Bottom of the lowest band, from local energies, in a body-centred tetragonal lattice with space group I4₁/a

A particle in the infinite continuum has H = −∇² + V, where

V = −0.3 C₁ + 0.2 C₂
C₁ = cos x cos z + sin y sin z
C₂ = sin(2x + y) sin z − cos(x − 2y) cos z

The coordinates are the phases bᵢ·r of the conventional cell's reciprocal basis, so ∇² = ∂x² + ∂y² + 0.75∂z², with energies in units of ħ²b₁²/2m. Reciprocal vectors G = (h, j, l) have integer entries with h + j + l even, and |G|² = h² + j² + 0.75l². Bound the least energy E₀, which is measured from V's mean.

Bounds are rounded outwards (lower ones down, upper ones up). Percentages come from the printed numbers.

Term by term V ≥ −(0.3×2 + 0.2×2) = −1, and subdividing the cell proves V ≥ v = −0.501. To improve on E₀ ≥ −0.501, write H = (∇ + ∇S)†·(∇ + ∇S) + ε, with S real and periodic. Here ε = V + ∇²S − |∇S|² is the local energy of exp(−S). The first term is nonnegative and annihilates exp(−S), so min ε ≤ E₀ ≤ max ε (Barta).

Build S from C₁ and C₂. Each symmetrized wave C below has −∇²C = tC, so its coefficient in ∇Cᵢ·∇Cⱼ is that in CᵢCⱼ times (tᵢ + tⱼ − t)/2.

wave | t | size at most
C₁ | 1.75 | 2
C₂ | 5.75 | 2
C₃ = cos 2x − cos 2y | 4 | 2
C₄ = cos x sin y sin 2z | 5 | 1
C₅ = cos 2x cos 2z + cos 2y cos 2z | 7 | 2
C₆ = cos 2x cos 2y | 8 | 1
C₇ = sin 2x sin 2y cos 2z | 11 | 1
C₈ = sin(3x + y) sin 2z + sin(x − 3y) sin 2z | 13 | 2
C₉ = sin(3x − y) sin 2z + sin(x + 3y) sin 2z | 13 | 2
C₁₀ = cos(4x + 2y) − cos(2x − 4y) | 20 | 2
C₁₁ = cos(4x + 2y) cos 2z + cos(2x − 4y) cos 2z | 23 | 2

C₁² = 1/2 + (1/4) C₃ + C₄ + (1/4) C₅, so |∇C₁|² = 7/8 − (1/16) C₃ − (3/4) C₄ − (7/16) C₅
C₁C₂ = (1/4) C₃ + (1/2) C₄ − (1/4) C₅ − (1/2) C₆ − (1/2) C₇ + (1/4) C₈, so ∇C₁·∇C₂ = (7/16) C₃ + (5/8) C₄ − (1/16) C₅ + (1/8) C₆ + (7/8) C₇ − (11/16) C₈
C₂² = 1/2 − (1/2) C₉ − (1/4) C₁₀ + (1/4) C₁₁, so |∇C₂|² = 23/8 + (3/8) C₉ + (17/16) C₁₀ − (23/16) C₁₁

For S = s₁C₁ + s₂C₂, ε has mean −0.875 s₁² − 2.875 s₂², and its terms include C₁ times −0.3 − 1.75 s₁ and C₂ times 0.2 − 5.75 s₂.

The coefficients −6/35 and 4/115 would make ∇²S cancel V. Tuned for a term-by-term estimate, S = −0.17 C₁ + 0.035 C₂ gives
ε = −0.028809375 − 0.0025 C₁ − 0.00125 C₂ + 0.0070125 C₃ + 0.0291125 C₄ + 0.0119 C₅ + 0.0014875 C₆ + 0.0104125 C₇ − 0.00818125 C₈ − 0.000459375 C₉ − 0.0013015625 C₁₀ + 0.0017609375 C₁₁.
The waves add up to at most 0.10975 in size, so E₀ ≥ −0.1386.

Tuned for the true minimum, S = −0.16 C₁ + 0.033 C₂ gives
ε = −0.025530875 − 0.02 C₁ + 0.01025 C₂ + 0.00622 C₃ + 0.0258 C₄ + 0.01054 C₅ + 0.00132 C₆ + 0.00924 C₇ − 0.00726 C₈ − 0.000408375 C₉ − 0.0011570625 C₁₀ + 0.0015654375 C₁₁.
Subdivision proves −0.0568 ≤ ε ≤ 0.031 everywhere.

Since min ε is concave in S, it can be maximized numerically, and then proved by subdivision. The listed waves join S in order of their terms' sizes in the last ε above. The shortfall is measured from the upper end of −0.0288454 ≤ E₀ ≤ −0.0288453, which Ritz's method and a Schur complement give in 514 fully symmetric functions (the ground state is positive, so it has that symmetry).

waves in S | rounded coefficients of C₁, C₂ | E₀ ≥ | relative shortfall | time
C₁ and C₂ | −0.16, 0.034 | −0.0558 | 93% | 0.2 s
+ C₄, C₅ | −0.16, 0.034 | −0.0475 | 65% | 0.6 s
+ C₃, C₇, C₈ | −0.17, 0.035 | −0.0336 | 16% | 0.7 s
+ C₆, C₉, C₁₀, C₁₁ | −0.17, 0.035 | −0.0308 | 6.8% | 0.6 s
+ 11 more from the previous row's ε | −0.17, 0.035 | −0.02922 | 1.3% | 0.7 s
+ 22 more from the previous row's ε | −0.17, 0.035 | −0.028888 | 0.15% | 1.7 s

The dual of the first row minimizes the energy over densities subject only to the uncertainty relation ⟨−∇²⟩ ≥ (49/64) ⟨C₁⟩²/⟨7/8 − (1/16) C₃ − (3/4) C₄ − (7/16) C₅⟩ and those for other mixtures of C₁ and C₂. These means are uncertified:

mean of | relaxed density | ground state
C₁ | 0.27 | 0.17
C₂ | −0.12 | −0.03
−∇² | 0.051 | 0.028

Second-order perturbation theory gives −0.3²×(1/2)/1.75 − 0.2²×(1/2)/5.75 ≈ −0.02919, which is provably too low, by about 1.2% of |E₀|.